Handy–Bessis bounds for the well x⁶ + 4x⁴ + 8x³ + 10x²

A particle on the whole line has H = ½p² + V, with V = x⁶ + 4x⁴ + 8x³ + 10x² and ħ = m = 1. Bound the lowest level, E₀.

Bounds, including derived ones, are rounded outwards (lower ones down, upper ones up). Widths come from the printed numbers.

The lowest state has no node, so μₜ = ∫xᵗψ dx are the moments of a positive measure. For a test function h, (H − E)h = R with
  R = −0.5h″ + (x⁶ + 4x⁴ + 8x³ + 10x² − E)h.
At E = E₀, ∫Rψ dx = 0. Taking h = xᵗ gives
  μₜ₊₆ + 4μₜ₊₄ + 8μₜ₊₃ + 10μₜ₊₂ − Eμₜ − 0.5t(t − 1)μₜ₋₂ = 0
With μ₀ = 1, in terms of E, μ₁, μ₂, μ₃, μ₄ and μ₅,
  μ₆ = E − 10μ₂ − 8μ₃ − 4μ₄
  μ₇ = Eμ₁ − 10μ₃ − 8μ₄ − 4μ₅
  μ₈ = 1 − 4E + 40μ₂ + Eμ₂ + 32μ₃ + 6μ₄ − 8μ₅
  μ₉ = −8E + 3μ₁ − 4Eμ₁ + 80μ₂ + 104μ₃ + Eμ₃ + 64μ₄ + 6μ₅

Their Hankel matrix must be positive. For instance,
  μ₄μ₆ − μ₅² = Eμ₄ − 10μ₂μ₄ − 8μ₃μ₄ − 4μ₄² − μ₅² ≥ 0
Where that fails, some h has R > 0, which the integral above forbids at E₀. At E = 1,
  h = x⁴ − 2x² + 1.8
  h″ = 12x² − 4
  R = x¹⁰ + 2x⁸ + 8x⁷ + 3.8x⁶ − 16x⁵ − 13.8x⁴ + 14.4x³ + 14x² + 0.2
R is positive, with minimum 0.20 at x = 0. As h > 0 too, the local energy E + R/h exceeds E, and E₀ > 1 (Barta).
At E = 3,
  h = x⁶ + 0.4x⁵ − 4x⁴ − 1.3x³ + 5.6x² + x − 2.5
  h″ = 30x⁴ + 8x³ − 48x² − 7.8x + 11.2
  R = x¹² + 0.4x¹¹ + 8.3x⁹ + 2.8x⁸ − 32.2x⁷ − 33.5x⁶ + 34.6x⁵ + 51x⁴ − 10.1x³ − 17.8x² + 0.9x + 1.9
R is positive, with minimum 0.085 at x ≈ −0.482. Here h changes sign at x ≈ −1.00 and 0.813. Kept only where h < 0, so that hR < 0, the test function is a trial state of energy below E, so E₀ < 3.
The table has the best bounds found as more moments are used, each with an exactly checked h. Diagonalization guides the search for E. The interval's width is relative to the first excitation energy, E₁ − E₀ ≈ 4.52.

moments up to | matrix size | E₀ | width | seconds
x⁶ | 4 | ≥ −0.1 | — | 0.02
x⁸ | 5 | ≥ −0.1 | — | 0.02
x¹⁰ | 6 | ≥ 1.4 | — | 0.03
x¹² | 7 | [1.5, 2.9] | 0.31 | 0.04
x¹⁴ | 8 | [2.03, 2.58] | 0.12 | 0.05
x¹⁶ | 9 | [2.16, 2.35] | 0.042 | 0.06
x²⁰ | 11 | [2.2374, 2.257] | 0.0043 | 0.08
x²⁴ | 13 | [2.24170, 2.2434] | 3.8×10⁻⁴ | 0.1
x²⁸ | 15 | [2.24208, 2.24223] | 3.3×10⁻⁵ | 0.2
x³² | 17 | [2.242145, 2.2421543] | 2.1×10⁻⁶ | 0.2
x⁴⁰ | 21 | [2.24215209, 2.24215212] | 6.6×10⁻⁹ | 0.5

Any positive factor may multiply both the measure and the test function, which changes the recursion. With moments up to x¹⁶, and factors scaled to the diagonalized state's size:

factor | E₀ | width
exp(−x²) | [2.2397, 2.253] | 0.0029
exp(−2x²) | [2.24185, 2.2437] | 4.1×10⁻⁴
exp(−5x²) | [1.0, 2.285] | 0.28
exp(−x⁴) | ≤ 2.8 | —
exp(−3x⁴) | ≤ 2.35 | —
exp(−7x⁴) | ≤ 2.50 | —

With the factor exp(−2x²),
  R = −0.5h″ + 4xh′ + (x⁶ + 4x⁴ + 8x³ + 2x² + 2 − E)h
  μₜ₊₆ + 4μₜ₊₄ + 8μₜ₊₃ + 2μₜ₊₂ + [2(2t + 1) − E]μₜ − 0.5t(t − 1)μₜ₋₂ = 0
At E = 2.23,
  h = x⁶ + 4x⁵ + 0.7x⁴ − 7.7x³ − 4.15x² − 6.13x + 17.92
  h′ = 6x⁵ + 20x⁴ + 2.8x³ − 23.1x² − 8.3x − 6.13
  h″ = 30x⁴ + 80x³ + 8.4x² − 46.2x − 8.3
  R = x¹² + 4x¹¹ + 4.7x¹⁰ + 16.3x⁹ + 32.65x⁸ − 23.33x⁷ − 35.11x⁶ + 5.96x⁵ + 10.379x⁴ + 0.471x³ − 0.6055x² − 0.0101x + 0.0284
R is positive, with minimum 0.0093 at x ≈ −0.576. Also h > 0, so E₀ > 2.23.
At E = 2.27,
  h = x⁶ − 3x⁵ − x⁴ + 6x³ + 3.8x² + 5x − 14.4
  h′ = 6x⁵ − 15x⁴ − 4x³ + 18x² + 7.6x + 5
  h″ = 30x⁴ − 60x³ − 12x² + 36x + 7.6
  R = x¹² − 3x¹¹ + 3x¹⁰ + 2x⁹ − 22.2x⁸ + 15x⁷ + 70.53x⁶ + 3.21x⁵ − 40.73x⁴ − 4.82x³ + 6.574x² + 0.65x + 0.088
R is positive, with minimum 0.027 at x ≈ −0.667. Here h changes sign at x ≈ −1.55 and 1.15, so E₀ < 2.27.

moments up to | E₀ with this factor | width | seconds
x⁶ | ≥ 0.9 | — | 0.01
x⁸ | [1.87, 2.58] | 0.16 | 0.02
x¹⁰ | [2.11, 2.41] | 0.066 | 0.03
x¹² | [2.231, 2.261] | 0.0066 | 0.03
x¹⁴ | [2.235, 2.2454] | 0.0023 | 0.04
x¹⁶ | [2.24185, 2.2437] | 4.1×10⁻⁴ | 0.04
x²⁰ | [2.24205, 2.242161] | 2.5×10⁻⁵ | 0.06
x²⁴ | [2.2421510, 2.242158] | 1.5×10⁻⁶ | 0.08
x²⁸ | [2.24215174, 2.24215220] | 1.0×10⁻⁷ | 0.1

Together, these bounds put E₀ in [2.24215209, 2.24215212]. E₀ is concave in the coefficient of x³ in V, with slope ⟨x³⟩. The same method gives E₀ ≥ 2.278656 at 7 and E₀ ≥ 2.1970957 at 9. The chords to E₀ ≤ 2.24215212 at 8 put ⟨x³⟩ in [−0.0451, −0.0365], and diagonalization gives −0.0405.

Perturbation theory about the oscillator 8x², whose lowest state is exp(−2x²), multiplies that state by 1 + h₁ + h₂ + …, with
  h₁ = (−768x − 717x² − 1024x³ − 444x⁴ − 64x⁶)/1536
Its partial sums, of the terms as rounded, compare with the best bounds on E₀ as follows.

order | energy term | sum | (sum − nearer bound)/(E₁ − E₀)
0 and 1 | 1263/512 ≈ 2.467 | 2.467 | 0.050
2 | ≈ −0.484 | 1.983 | −0.057
3 | ≈ 0.718 | 2.701 | 0.10
4 | ≈ −1.508 | 1.193 | −0.23
5 | ≈ 3.980 | 5.173 | 0.65
6 | ≈ −12.628 | −7.455 | −2.1

Let E* be the lowest level for V = x⁶ + 4x⁴ + 8x³ + 5x². With test functions exp(−2x²) h,
  R = −0.5h″ + 4xh′ + (x⁶ + 4x⁴ + 8x³ − 3x² + 2 − E)h
  μₜ₊₆ + 4μₜ₊₄ + 8μₜ₊₃ − 3μₜ₊₂ + [2(2t + 1) − E]μₜ − 0.5t(t − 1)μₜ₋₂ = 0
  μ₆ = −2 + E + 3μ₂ − 8μ₃ − 4μ₄
  μ₇ = −6μ₁ + Eμ₁ + 3μ₃ − 8μ₄ − 4μ₅
  μ₈ = 9 − 4E − 22μ₂ + Eμ₂ + 32μ₃ + 19μ₄ − 8μ₅
At E = 1.37,
  h = x⁴ − 2x³ + 1.2x² − 1.2x + 2.2
  h′ = 4x³ − 6x² + 2.4x − 1.2
  h″ = 12x² − 12x + 2.4
  R = x¹⁰ − 2x⁹ + 5.2x⁸ − 1.2x⁷ − 12x⁶ + 10.8x⁵ + 12.23x⁴ − 4.06x³ − 2.244x² + 0.444x + 0.186
R is positive, with minimum 0.025 at x ≈ −0.296. Also h > 0, so E* > 1.37.
At E = 1.6,
  h = x⁶ − x⁴ + 2.6x³ − 1.3x² + 1.8x − 3.03
  h′ = 6x⁵ − 4x³ + 7.8x² − 2.6x + 1.8
  h″ = 30x⁴ − 12x² + 15.6x − 2.6
  R = x¹² + 3x¹⁰ + 10.6x⁹ − 8.3x⁸ + 4.2x⁷ + 39.97x⁶ − 11x⁵ − 25.22x⁴ + 2.6x³ + 4.17x² + 0.12x + 0.088
R is positive, with minimum 0.029 at x ≈ −0.552. Here h changes sign at x ≈ −1.83 and 0.992, so E* < 1.6.
Moments up to x²⁸ put E* in [1.471309, 1.4713201], and E* − E₀ in [−0.7708432, −0.7708319].